Particular solutions in a convex hexagon

The vertices are A(0, 0), B(6, 3), C(7, 4), D(5, 6), E(3, 7) and F(1, 5), anticlockwise. Enclose the lowest eigenvalues of the continuum −∇² with hard walls.

Bounds are rounded outwards (lower ones down, upper ones up), and the relative error ε is rounded up.

In polar coordinates about a corner, with θ = 0 on the next side and continuous across the polygon, write [ν] = J_ν(0.922r) sin νθ. If ν is a multiple of 180°/angle, this vanishes on both adjacent sides. The sum u of the terms below solves −∇²u = 0.922²u exactly, and is fitted to be small on the walls. Every fit starts from an accurate finite-element estimate of the level.

corner | angle | terms | r, θ at (3, 4) | value there
A | 52.13° | 1.93[3.453] | 5.000, 26.6° | 0.8029
B | 161.57° | −0.32[1.114] + 1[2.228] − 0.14[3.342] | 3.162, 116.6° | −0.5611
C | 90° | −1.94[2] | 4.000, 45.0° | −0.8351
D | 161.57° | 0.36[1.114] + 0.57[2.228] − 1.84[3.342] | 2.828, 71.6° | 0.5298
E | 108.43° | 0.88[1.660] − 2.02[3.320] | 3.000, 45.0° | 0.2237
F | 146.31° | 1.51[1.230] + 0.28[2.461] − 0.19[3.691] | 2.236, 74.7° | 0.8392

side | u at its midpoint, corner by corner | proved bound on its size along the side
AB | −0.226 + 0.457 − 0.513 + 0.294 = 0.012 | 0.029
BC | 0.007 − 0.329 + 0.769 − 0.423 = 0.024 | 0.028
CD | −0.1027 + 0.1080 + 0.3226 − 0.3115 = 0.0164 | 0.020
DE | −0.0538 + 0.1174 − 0.1556 + 0.1093 = 0.0173 | 0.020
EF | 0.236 − 0.069 − 0.082 − 0.072 = 0.013 | 0.021
FA | −0.0937 + 0.4699 + 0.3051 − 0.6809 = 0.0004 | 0.029

On the disc of radius 2.1 about (3, 4), the angular mean of u is 0.999 J₀(0.922r), whose square integrates to 0.999²π×2.1²(J₀² + J₁²), with J₀ = 0.261 and J₁ = 0.580 at the rim. So ‖u‖ ≥ 2.36. Then ε = (wall maximum)√area/‖u‖ ≤ 0.029√25/2.36 ≤ 0.062, and Moler–Payne puts a level between 0.922²/(1 ± ε), in [0.800, 0.907]. It is λ₁, since finite elements prove λ₂ ≥ 1.79. Longer sums, with the wavenumber refitted, give:

terms | relative error ε | lower | upper | time
16 | 0.019 | 0.842 | 0.876 | 0.2 s
24 | 0.0016 | 0.8582 | 0.8611 | 0.3 s
32 | 0.00021 | 0.85948 | 0.85985 | 0.3 s
40 | 7.3×10⁻⁶ | 0.859660 | 0.859674 | 0.4 s
48 | 5.2×10⁻⁷ | 0.85966650 | 0.85966740 | 0.4 s

With one corner left out and all 32 terms placed at the others, ε is 0.030 without F (ν = 1.230), 0.022 without D (ν = 1.114), 0.015 without B (ν = 1.114), 0.0058 without E (ν = 1.660), 0.00060 without C (ν = 2) and 0.00019 without A (ν = 3.453).

Higher levels are enclosed in the same way, and numbered by finite-element bounds on their neighbours.

level | the one before ≤ | the next ≥ | ε, 48 terms | enclosure
2 | 0.860 | 2.34 | 1.5×10⁻⁶ | 1.8101611 to 1.8101666
3 | 1.82 | 3.10 | 8.8×10⁻⁶ | 2.364003 to 2.364045
4 | 2.37 | 3.63 | 5.8×10⁻⁶ | 3.144415 to 3.144453